Choosing moments to bound the energy of a seven-site cluster with 11 bonds in the attractive Hubbard model

The seven sites have one orbital each, and the 11 bonds are 1–2–3–4–5–6, 1–5, 1–6, 2–6, 2–7, 3–6 and 4–6. The Hamiltonian is H = −t Σ hᵢⱼ + U Σ nᵢ↑nᵢ↓, where hᵢⱼ = Σσ (c†ᵢσ cⱼσ + h.c.) hops along a bond. Here t = 1 and U = −4, so energies are in units of t.

E₀ is the lowest energy of this finite lattice model with eight electrons. Which of 11 families of constraints raise a lower bound on it most?

Bounds are rounded outwards (lower ones down, upper ones up). Unless stated otherwise, gaps and percentages come from the printed numbers.

The one-electron levels are −3.493, −1.047, −0.618, 0.199, 1.465, 1.618 and 1.876, so eight free electrons close a shell below a gap of 1.266, at a total of −9.92. With the interaction, the best determinant found gives E₀ ≤ −20.2093, and a Lanczos vector of spin 0 over 1225 determinants gives E₀ ≤ −21.2002. Their difference, 0.9909, serves as the correlation energy.

A ground state makes the matrix ⟨A†B⟩ positive semidefinite for A, B in any list of operators, and has ⟨A†(Σnᵢ − 8)⟩ = 0, so the least ⟨H⟩ under these conditions is a lower bound. The first list has 1, cᵢσ, nᵢ, nᵢ↑nᵢ↓, cᵢ↑cᵢ↓, the spins Sᵢ and their adjoints. Averaging over spin rotations and the symmetry (1↔3, 4↔5) leaves 99 unknown moments, and the bound is −25.9178, which up to rounding is the free value plus U for four pairs. No state has the optimal moments found. They make site 2 empty, single and double with probabilities p₀ = 0.483, p₁ = 0.000 and p₂ = 0.517, for which Cauchy–Schwarz limits √(⟨h₁₂⟩² + ⟨h₂₃⟩² + ⟨h₂₆⟩² + ⟨h₂₇⟩²) to √(8p₁)(√p₀ + √p₂) = 0.00, yet they have √(0.922² + 0.922² + 0.735² + 1.035²) = 1.82.

At site 1 the equations of motion are
  [c₁↑, H] = −c₂↑ − c₅↑ − c₆↑ − 4n₁↓c₁↑,
  [n₁↓c₁↑, H] = −4n₁↓c₁↑ − (n₁↓c₂↑ − S⁻₁c₂↓ + c†₂↓c₁↑c₁↓) − (n₁↓c₅↑ − S⁻₁c₅↓ + c†₅↓c₁↑c₁↓) − (n₁↓c₆↑ − S⁻₁c₆↓ + c†₆↓c₁↑c₁↓).
They suggest some of these 11 candidates, each taken together with adjoints, spin-rotated images and i ↔ j:
- Hubbard operators: nᵢ↓cᵢ↑ on the 7 sites
- bond hops: c†ᵢσ cⱼσ′ on the 11 bonds
- spin-dressed electrons: Sᶻᵢcⱼ↑ + S⁻ᵢcⱼ↓ on the 11 bonds
- charge-dressed electrons: nᵢcⱼ↑ on the 11 bonds
- pair-dressed holes: c†ⱼ↓cᵢ↑cᵢ↓ on the 11 bonds
- spin-3/2 operators: S⁺ᵢcⱼ↓ on the 11 bonds
- spin twists: Sᵢ×Sⱼ on the 11 bonds
- distant spin dressings: Sᶻᵢcₖ↑ + S⁻ᵢcₖ↓ on the 8 pairs i, k two bonds apart
- distant charge dressings: nᵢcₖ↑ on the 8 pairs i, k two bonds apart
- two-site density matrices: ρ ⪰ 0 on the 11 bonds
- three-site density matrices: ρ ⪰ 0 on the 18 connected triples

Each round tries every candidate left. The table gives the share of the remaining gap that it closes, and the best is kept. A row ends when its family is kept. We stop after six rounds. Figures for sets whose bounds aren't printed use unrounded values.

candidate | round 1 | round 2 | round 3 | round 4 | round 5 | round 6
Hubbard operators | 87%
bond hops | 84% | 3% | 11% | 1% | 0.2% | 0.1%
spin-dressed electrons | 55% | 34% | 36% | 36%
charge-dressed electrons | 0% | 58%
pair-dressed holes | 0% | 24% | 42%
spin-3/2 operators | 0% | 0% | 0% | 0% | 5% | 3%
spin twists | 0% | 0% | 0% | 0% | 0% | 0%
distant spin dressings | 18% | 8% | 6% | 10% | 16% | 21%
distant charge dressings | 0% | 11% | 34% | 31% | 24%
two-site density matrices | 39% | 1% | 2% | <0.1% | <0.1% | 0%
three-site density matrices | 74% | 32% | 13% | 8% | 11% | 8%

round | added | moments | largest block | seconds for the kept set | E₀ ≥ | gap/correlation energy
1 | Hubbard operators | 136 | 10 | 0.04 | −21.8068 | 61%
2 | charge-dressed electrons | 329 | 23 | 0.2 | −21.4558 | 26%
3 | pair-dressed holes | 628 | 36 | 0.4 | −21.3488 | 15%
4 | spin-dressed electrons | 1024 | 49 | 1.2 | −21.2950 | 9.6%
5 | distant charge dressings | 1300 | 55 | 2.3 | −21.2720 | 7.2%
6 | distant spin dressings | 1576 | 64 | 4.5 | −21.2571 | 5.7%

The charge-dressed electrons work together with the Hubbard operators: they raise the bound by under 0.001 in round 1, but by 0.3510 in round 2. Once the Hubbard operators are in, the gain from bond hops falls from 3.953 to 0.019. Leaving one family out of the final set multiplies its gap by 2.8 (Hubbard operators), 2.7 (charge-dressed electrons), 2.0 (pair-dressed holes), 1.52 (spin-dressed electrons), 1.40 (distant charge dressings) and 1.26 (distant spin dressings).

Here are some uncertified moments of the optima found, beside the symmetry-averaged trial state's. Spin correlations are left out where the energy needn't fix them yet.

moment | round 1 | round 2 | round 6 | trial state
⟨n₁⟩ | 1.166 | 1.204 | 1.212 | 1.226
⟨n₂⟩ | 0.991 | 0.900 | 0.934 | 0.913
⟨n₄⟩ | 1.120 | 1.166 | 1.139 | 1.138
⟨n₆⟩ | 0.628 | 0.531 | 0.505 | 0.487
⟨n₇⟩ | 1.810 | 1.828 | 1.860 | 1.873
⟨n₁↑n₁↓⟩ | 0.488 | 0.489 | 0.486 | 0.488
⟨n₂↑n₂↓⟩ | 0.380 | 0.314 | 0.329 | 0.314
⟨n₄↑n₄↓⟩ | 0.466 | 0.475 | 0.452 | 0.447
⟨n₆↑n₆↓⟩ | 0.201 | 0.137 | 0.123 | 0.112
⟨n₇↑n₇↓⟩ | 0.866 | 0.874 | 0.893 | 0.899
⟨h₁₂⟩ | 0.841 | 0.893 | 0.879 | 0.893
⟨h₁₅⟩ | 0.824 | 0.781 | 0.788 | 0.786
⟨h₁₆⟩ | 0.728 | 0.741 | 0.744 | 0.746
⟨h₂₆⟩ | 0.662 | 0.682 | 0.664 | 0.661
⟨h₂₇⟩ | 0.704 | 0.709 | 0.653 | 0.650
⟨S₁·S₂⟩ | – | – | −0.054 | −0.056
⟨S₁·S₅⟩ | – | – | −0.048 | −0.049
⟨S₁·S₆⟩ | – | – | −0.043 | −0.044
⟨S₂·S₆⟩ | – | – | −0.036 | −0.037

The mean occupations per one-electron orbital, each rounded on its own, are:

level | round 1 | round 2 | round 6 | trial state
−3.493 | 1.966 | 1.926 | 1.915 | 1.917
−1.047 | 1.865 | 1.854 | 1.856 | 1.853
−0.618 | 1.768 | 1.825 | 1.812 | 1.822
0.199 | 1.684 | 1.797 | 1.813 | 1.831
1.465 | 0.193 | 0.126 | 0.117 | 0.111
1.618 | 0.281 | 0.296 | 0.260 | 0.251
1.876 | 0.244 | 0.175 | 0.226 | 0.216

With the multipliers checked in interval arithmetic, the families kept give −21.2571 ≤ E₀ ≤ −21.2002. For other values of U, here is the bracket with the first list and Hubbard operators, and the share of it that one more family closes.

U | −8 | −2 | 1 | 2 | 4 | 8 | 16
E₀ ≤ | −35.071 | −15.176 | −7.584 | −5.473 | −1.970 | 3.337 | 12.150
E₀ ≥ | −35.983 | −15.409 | −7.671 | −5.818 | −2.881 | 1.909 | 10.445
bond hops | 5% | 5% | 15% | 18% | 13% | 7% | 3%
spin-dressed electrons | 18% | 53% | 72% | 70% | 64% | 64% | 65%
charge-dressed electrons | 65% | 55% | 38% | 23% | 17% | 22% | 33%
pair-dressed holes | 27% | 24% | 25% | 13% | 5% | 3% | 2%
spin-3/2 operators | 0% | 0% | 0% | 0% | 0% | 0% | 0%
spin twists | 0% | 0% | 0% | 0% | 0% | 0% | 0%
distant spin dressings | 3% | 13% | 23% | 19% | 12% | 16% | 17%
distant charge dressings | 8% | 11% | 9% | 5% | 3% | 2% | 3%
two-site density matrices | 5% | 4% | 10% | 4% | 7% | 24% | 42%
three-site density matrices | 42% | 28% | 29% | 29% | 30% | 40% | 53%